Moment hierarchy for a compass-type model on an eight-coordinated tetragonal net, K = (−1, −1)

Spins 1/2 with Pauli matrices σ = (X, Y, Z) sit on an infinite eight-coordinated tetragonal net. Its 3D cell has four sites (A1 to A4), and A2(0,1,−1) is A2 shifted by (0,1,−1) cells. Each cell's 16 bonds form two symmetry classes:
class 1, K₁ = −1: x-bonds A1–A2, A1–A2(0,1,−1), A1–A3, A1–A3(−1,0,−1), A2–A4(0,0,−1), A2–A4(−1,0,1), A3–A4(0,0,−1), A3–A4(0,1,1) (making separate nets)
class 2, K₂ = −1: y-bonds A1–A2(0,1,0), A1–A2(0,0,−1), A1–A3(−1,0,0), A1–A3(0,0,−1), A2–A4, A2–A4(−1,0,0), A3–A4, A3–A4(0,1,0) (making a connected net)
H = Σ K σᵞᵢσᵞⱼ counts each bond once. Here γ is the bond's own axis. Bound the ground-state energy per site, e.

Bounds and proved ranges are rounded outwards (lower ends down, upper ends up), and a tiny safety margin can shift even round values. Gaps and percentages come from the printed numbers.

Let k₁, k₂ be the means of ⟨σᵞσᵞ⟩ over each class. Then e = −2k₁ − 2k₂. Squares give a first bound. Products are symmetrized, so that anticommuting strings cancel, and a string outside H is bounded by ±1.
Call A1 site 0 and A2, A3, A2(0,1,−1), A3(−1,0,−1), A2(0,1,0), A2(0,0,−1), A3(−1,0,0), A3(0,0,−1) sites 1 to 8, with T₁ = X₀X₁+X₀X₂+X₀X₃+X₀X₄ and T₂ = Y₀Y₅+Y₀Y₆+Y₀Y₇+Y₀Y₈. For V = −5.7 + T₁ + T₂,
  0 ≤ V² = 32.49 − 11.4 T₁ − 11.4 T₂ + T₁² + 2T₁T₂ + T₂².
On average T₁ = 4k₁, T₂ = 4k₂, T₁² ≤ 16, T₁T₂ = 0 and T₂² ≤ 16, so −45.6 k₁ − 45.6 k₂ ≥ −64.49.
Multiplying by 0.04386 gives e ≥ −2.82854 + R, with the remainder R = 0.00002 k₁ + 0.00002 k₂ (rounded away from zero). Since k₁ ≥ −1 and k₂ ≥ −1, R ≥ −0.00004. So e ≥ −2.8286.

Any state bounds e from above. These repeat a unit along the given cell vectors, perhaps with commuting or disjoint gates on top, so that interval arithmetic can evaluate them on the infinite lattice.
optimized unit | repeated by | e ≤
four unentangled spins | (1,0,0) (0,1,0) (0,0,1) | −2 + 10⁻⁶
four spins with 16 commuting gates exp(−iθSᶻSᶻ), one a bond, in local axes | (1,0,0) (0,1,0) (0,0,1) | −2.1221
one 16-site cluster | (1,1,−1) (1,0,1) (0,1,2) | −2.0644
one 16-site cluster joined by four 4-site gates | (1,1,−1) (1,0,1) (0,1,2) | −2.1171

The matrix ⟨P†Q⟩ over any list of operators is positive semidefinite in every state. A ground state averaged over symmetries keeps its energy, so entries can be equated under translations and 16 point operations, and many vanish or coincide by spin symmetries and time reversal. Optimizing over the remaining entries, or moments, is a semidefinite program, whose dual certificate is verified in interval arithmetic. The list is centred on A1, with 1 included, and reach is the sum of an operator's sites' distances from the centre, in bonds. For example, with A1, A2, A2(0,1,0), A3 as sites 0 to 3, the matrix's real part includes
P \ Q | X₀ | X₁ | X₃ | iZ₀Y₂
X₀ | 1 | k₁ | k₁ | k₂
X₁ | k₁ | 1 | ⟨X₁X₃⟩ | 0
X₃ | k₁ | ⟨X₁X₃⟩ | 1 | 0
iZ₀Y₂ | k₂ | 0 | 0 | 1

rung | operators added (how many) | moments | e ≥ | relative gap to −2.1221 | uncertified k₁, k₂ | seconds
1 | X, Y, Z to reach 1 (27); H's own bond strings to reach 1 (8) | 18 | −2.8285 | 33% | 0.71, 0.71 | <0.1
2 | X, Y, Z to reach 4 (693); H's own bond strings to reach 3 (64) | 754 | −2.8285 | 33% | 0.71, 0.71 | 2
3 | other Pauli strings on bonds to reach 1 (64) | 843 | −2.2153 | 4.4% | 0.58, 0.53 | 3
4 | products of spins two steps apart to reach 2 (504) | 2907 | −2.1771 | 2.6% | 0.54, 0.55 | 14

Starting from rung 3's −2.2153, each group of operators is either dropped or extended by one shell, and the extensions' gains were used to choose rung 4:
operators | e ≥ if dropped | next reach (how many) | moments | e ≥ if extended
X, Y, Z | −2.5188 | not run | – | –
H's own bond strings | −2.2153 | 5 (232) | 1783 | −2.2153
other Pauli strings on bonds | −2.8285 | 3 (512) | 2047 | −2.2077
products of spins two steps apart | absent | 2 (504) | 2907 | −2.1771
Dropping other Pauli strings on bonds costs most, 0.6132 or 658% of that rung's gap. Of the extensions that were run, that of products of spins two steps apart gains most, 0.0382 or 41% of that rung's gap.

Rung 4 raises the −2.8286 worked out above to −2.1771, with a separate certificate that isn't printed. So −2.1771 ≤ e ≤ −2.1221, which is 0.1221 to 0.1771 below the unentangled state's −2. Diagonalizing 16 sites with periods (1,1,0) (1,−1,−1) (0,0,2) gives an uncertified −2.1812, which the lower bound rules out for the infinite lattice. Minimizing and maximizing a mean under rung 3 and e ≤ −2.1221 bounds it too.
symmetry-averaged mean | rung 4, uncertified | best trial state | proved range
k₁ | 0.538 | 0.942 | 0.086 to 0.976
k₂ | 0.550 | 0.119 | 0.085 to 0.975

At other values of K₂, rung 3 and a state with commuting gates, its repeating unit and angles chosen afresh for each row, give these bounds, beside the rung's uncertified means:
K₂ | e ≥ | e ≤ | relative gap | k₁ | k₂
−1.75 | −3.5836 | −3.5708 | 0.36% | 0.09 | 0.97
−1.5 | −3.0998 | −3.0824 | 0.56% | 0.11 | 0.96
−1.25 | −2.6263 | −2.5985 | 1.1% | 0.15 | 0.93
−0.75 | −2.0893 | −2.0693 | 0.97% | 0.94 | 0.14
−0.5 | −2.0369 | −2.0310 | 0.29% | 0.98 | 0.08
0 | −2.0001 | −1.9999 | 0.010% | 1.00 | 0.00